A spin glass with unequal bonds on the square bilayer, repeating every 24 sites

The infinite square bilayer consists of the integer points (x, y, z) with z = 0 or 1, with metric R² = x² + y² + z². Spins σ = ±1 have H = −Σ J σσ′, with bonds on the pairs at R² = 1. The couplings have periods (4,0,0) and (0,3,0). A cell's sites are a (0,0,0), b (1,0,0), c (2,0,0), d (3,0,0), e (0,1,0), f (1,1,0), g (2,1,0), h (3,1,0), i (0,2,0), j (1,2,0), k (2,2,0), l (3,2,0), m (0,0,1), n (1,0,1), o (2,0,1), p (3,0,1), q (0,1,1), r (1,1,1), s (2,1,1), t (3,1,1), u (0,2,1), v (1,2,1), w (2,2,1), x (3,2,1). Two letters name a bond, which may cross into the next cell. Unless listed, J = 1.

Sample 1: J = −1 on bn, cd, dh, eh, ij, jk, os, rv, sw, tx; J = −2 on ai, hl, no, op; J = 2 on bc, cg, ck, dp, fj, lx, mn, qu; J = −3 on co, gk, jv, nv, uv, ux; J = 3 on am, bf, bj, ef.
Sample 2: J = −1 on ab, ai, bj, dh, ei, hl, il, jv, mp, os, qu, tx; J = −2 on am, bf, rv, wx; J = 2 on cd, co, eh, fg, fj, jk, no, nv, px, sw; J = −3 on ow; J = 3 on ad, dp, ef, gk, kl, mn, ux.
Sample 3: J = −1 on ad, ae, am, bc, bf, bn, fg, mn, nv; J = −2 on ow, qu; J = 2 on ef, gh, lx, mq, nr, sw, ux; J = −3 on cd, eh, tx, uv, vw, wx; J = 3 on co, ei, fr, hl, ht, kw, rv.
Sample 4: J = −1 on co, rv; J = −2 on px; J = 2 on am, bn, fr, gs, jv, lx, mn, ow, tx, uv, ux, vw, wx; J = −3 on bj, dh, gk; J = 3 on ab, ai, bc, ck, ij, il, jk, kl, nr, nv, os, rs.

Bound each sample's ground-state energy per cell, E₀, over all configurations of the infinite lattice.

Per cell, E = −S + 2W, where S is the sum of the strengths |J|, and W is that sum over the broken (positive) terms. A loop with a negative product of J is frustrated: it must break a bond. If such loops are weighted so that those through each term add to at most its strength, their total weight is at most W. Those tried here repeat no letter, and loops must close in the infinite lattice.

Sample 1 has S = 92. Its shortest candidates have 4 terms (abnm, adli, aium, bckj, bcon, bfrn, bjvn, cdlk, cdpo, ckwo, dhtp, efji, ehtq, ijvu, ilxu, mpxu, opxw), and the best weights give W ≥ 8. Breaking bn, cd, ht, ij, il, jk, mu, ow in every cell would pay for these, but gives aiuvnm no break. Allowing up to 6 terms (133 candidates) gives 10.
The certificate puts weight 1 on aium, adli, bjvn, bckj, cdpo, dhtp, efji, opxw, bckgfj, ehlxuq. So E₀ ≥ −92 + 2·10 = −72.
Setting σ = +1 only on d, i, k, l, o, v, w, x breaks ad, bn, ck, dp, eh, ei, iu, px, so W = 10 and E₀ = −72. The shortest loops proved 80% of W.

Sample 2 has S = 90. Its shortest candidates have 4 terms (abji, adhe, aeqm, bcgf, bckj, bfrn, cdhg, cgso, ckwo, dhtp, efji, ehli, ghlk, ijvu, ilxu, jkwv, klxw, mptq, mpxu, nosr, nowv, opts, rswv), and the best weights give W ≥ 10. Breaking ae, cg, ck, hl, ij, lx, mp, nr, pt, vw in every cell would pay for these, but gives abfehd no break. Allowing up to 6 terms (157 candidates) gives 13.
The certificate puts weight 1 on bfrn, efji, ghlk, adpxui, ckjvno; 1/2 on aeqm, adhe, bcgf, cgso, dhtp, klxw, nowv, opts, rswv, abfeqm, adpxum, bcdlkj, cdlkwo, gklxts, mnvuxp, mpowxu. So E₀ ≥ −90 + 2·13 = −64.
Setting σ = +1 only on b, i, m, n, o, u, v, x breaks bc, co, dh, hl, ij, lx, mq, nr, op, px, vw, so W = 13 and E₀ = −64. The shortest loops proved 77% of W.

Sample 3 has S = 95. Its shortest candidates have 4 terms (abnm, adhe, adli, aium, bcgf, bckj, cdhg, cdlk, cdpo, ckwo, ehli, ehtq, eiuq, fgkj, fgsr, hlxt, ijvu, jkwv, klxw, mnrq, mnvu, nowv, rswv), and the best weights give W ≥ 13. Breaking ae, cg, ck, dp, il, iu, jk, lx, mn, no, qt, rs in every cell would pay for these, but gives abfehd no break. Allowing up to 6 terms (155 candidates) gives 15.
The certificate puts weight 1 on adli, ckwo, cdhg, cdpo, fgkj, ijvu, klxw, rswv, aehtpm, bcowvn, efrqth, ehtxuq, ghlxts, mnrvuq, noswvr. So E₀ ≥ −95 + 2·15 = −65.
Setting σ = +1 only on a, b, d, u, x, and reversing all spins with each step of (0,3,0), breaks ad, ck, dh, dp, eh, fg, iu, lx, mn, vw, so W = 15 and E₀ = −65. The shortest loops proved 87% of W. A ground state can break terms with spare strength only at zero density, and here these are ab, bf, bj, cd, ef, ei, fr, hl, kw, mq, mu, px, tx, uv, ux, wx.

Sample 4 has S = 104. Its shortest candidates have 4 terms (abji, adhe, bckj, bcon, bjvn, cdhg, cdpo, cgso, ckwo, dhtp, dlxp, fgkj, fjvr, ghlk, gkws, mpxu, opxw, qrvu, rswv), and the best weights give W ≥ 12. Breaking ad, bj, co, dp, fg, gh, kw, mp, op, rv in every cell would pay for these, but gives aehdli no break. Allowing up to 6 terms (131 candidates) gives 13.
The certificate puts weight 3 on abji; 1 on adhe, bcon, cdhg, dhtp, fgkj, gkws, mpxu, opxw, qrvu, gklxts. So E₀ ≥ −104 + 2·13 = −78.
Setting σ = +1 on the whole cell breaks bj, co, dh, gk, px, rv, so W = 13 and E₀ = −78. The shortest loops proved 92% of W.

All this took 0.5 s, with the cell's loops already listed.